Glauber dynamics of the Ising model with mixed couplings in a field on the diamond chain

Every site of the diamond chain (each hub site has 4 slanted bonds; each side site has 2 slanted bonds and 1 vertical bond) has a spin + or −. A configuration's weight has a factor 2 per slanted bond with equal spins, 1/4 per vertical bond with equal spins and 2 per +. At rate 1 each site is redrawn given the rest. Bound the generator's least nonzero decay rate Δ, for all large periodic systems whose length is a multiple of 6 cells.

All bounds and ranges are rounded outwards (lower limits down, upper ones up). The percentage width comes from the printed bounds.

Dobrushin's bound. A one-site difference between two coupled copies heals at rate 1. It spreads to a neighbour no faster than its influence, the total variation by which it changes that neighbour's law. So Δ ≥ 1 − Σ influence. Throughout, outside neighbours are treated as independent, even if shared or adjacent, which only adds cases. A site's law, as one neighbour (the partner) changes, with one row for each value of its odds:
other neighbours | odds +:− without the partner | P(+) if the partner is +, − | influence
hub site, slanted bond:
slanted +++ | 16:1 | 32/33, 8/9 | 8/99
slanted ++− | 4:1 | 8/9, 2/3 | 2/9
slanted +−− | 1:1 | 2/3, 1/3 | 1/3
slanted −−− | 1:4 | 1/3, 1/9 | 2/9
side site, slanted bond:
slanted +, vertical + | 1:1 | 2/3, 1/3 | 1/3
slanted +, vertical − | 16:1 | 32/33, 8/9 | 8/99
slanted −, vertical + | 1:4 | 1/3, 1/9 | 2/9
slanted −, vertical − | 4:1 | 8/9, 2/3 | 2/9
side site, vertical bond:
slanted ++ | 8:1 | 2/3, 32/33 | 10/33
slanted +− | 2:1 | 1/3, 8/9 | 5/9
slanted −− | 1:2 | 1/9, 2/3 | 5/9
Here 1 − max(4·1/3, 2·1/3 + 1·5/9) is −1/3, so it fails.

Pairs. Minus the generator is a sum H of projectors hₓ = 1 − (conditional average over site x), which commute unless adjacent, so H² ≥ H + Σ{h,h′} over bonds. Also {h,h′} ≥ −c(th + h′/t) for any t > 0, with c the two sites' maximal correlation given the rest. The largest distinct values:
bond | their odds without each other | joint weights | c²
slanted | 1:1, 1:1 | [[2,1], [1,2]] | 3²/(3·3·3·3) = 1/9
vertical | 2:1, 2:1 | [[4,8], [8,1]] | 60²/(12·9·12·9) = 25/81
So the largest c on each bond equals the largest influence, and this gains nothing on Dobrushin.

Clusters. A semidefinite program shares the products in H² among the bonds and the connected sets of k sites, so that each set's Σb{h,h′} + Σah is ≥ 0 for every boundary. Then Δ ≥ 1 − Σa, summed over the sets that contain a site.
k | shapes | boundary cases | Δ ≥ (each a constant) | Δ ≥ (each a depends on the neighbours) | unknowns in the latter | seconds
2 | 2 | 22 | fails (≈ −0.26) | fails (≈ −0.050) | 22 | 0.02
3 | 3 | 81 | 0.388 | 0.466 | 76 | 0.1
4 | 3 | 148 | 0.464 | 0.494 | 114 | 0.7
5 | 5 | 364 | 0.470 | 0.537 | 189 | 18
Without the positive products of non-neighbours, k = 5 gives 0.526.

Upper bound. Δ ≤ ⟨H²⟩/⟨H⟩ for any test function. Take Σεₓuₓ, with u = 1, −1 on +, − and ε of one sign, of size 2:1 on hub and side sites. With dₓ = hₓuₓ, the ratio is 1 + 2Σ_bonds Re(ε*ε′)⟨dd′⟩/Σ_sites |ε|²⟨d²⟩. Each average lies between its extremes over all boundary conditions of a surrounding patch:
patch | ⟨d²⟩ hub | ⟨d²⟩ side | ⟨dd′⟩ slanted | ⟨dd′⟩ vertical | Δ ≤
6 sites (0.02 s) | 0.512 to 0.706 | 0.681 to 0.689 | −0.161 to −0.119 | 0.249 to 0.326 | 0.703
10 sites (0.02 s) | 0.537 to 0.604 | 0.6858 to 0.6867 | −0.141 to −0.124 | 0.266 to 0.277 | 0.623
14 sites (0.03 s) | 0.552 to 0.562 | 0.6863 to 0.6866 | −0.13 to −0.127 | 0.268 to 0.27 | 0.588
20 sites (0.5 s) | 0.5547 to 0.5554 | 0.686474 to 0.686484 | −0.1286 to −0.1283 | 0.2687 to 0.2689 | 0.579
Per cell, the last is 1 + (−16·0.1283 + 2·0.2689)/(4·0.5554 + 2·0.686484). So 0.537 ≤ Δ ≤ 0.579, a width of 7.3% of the upper bound.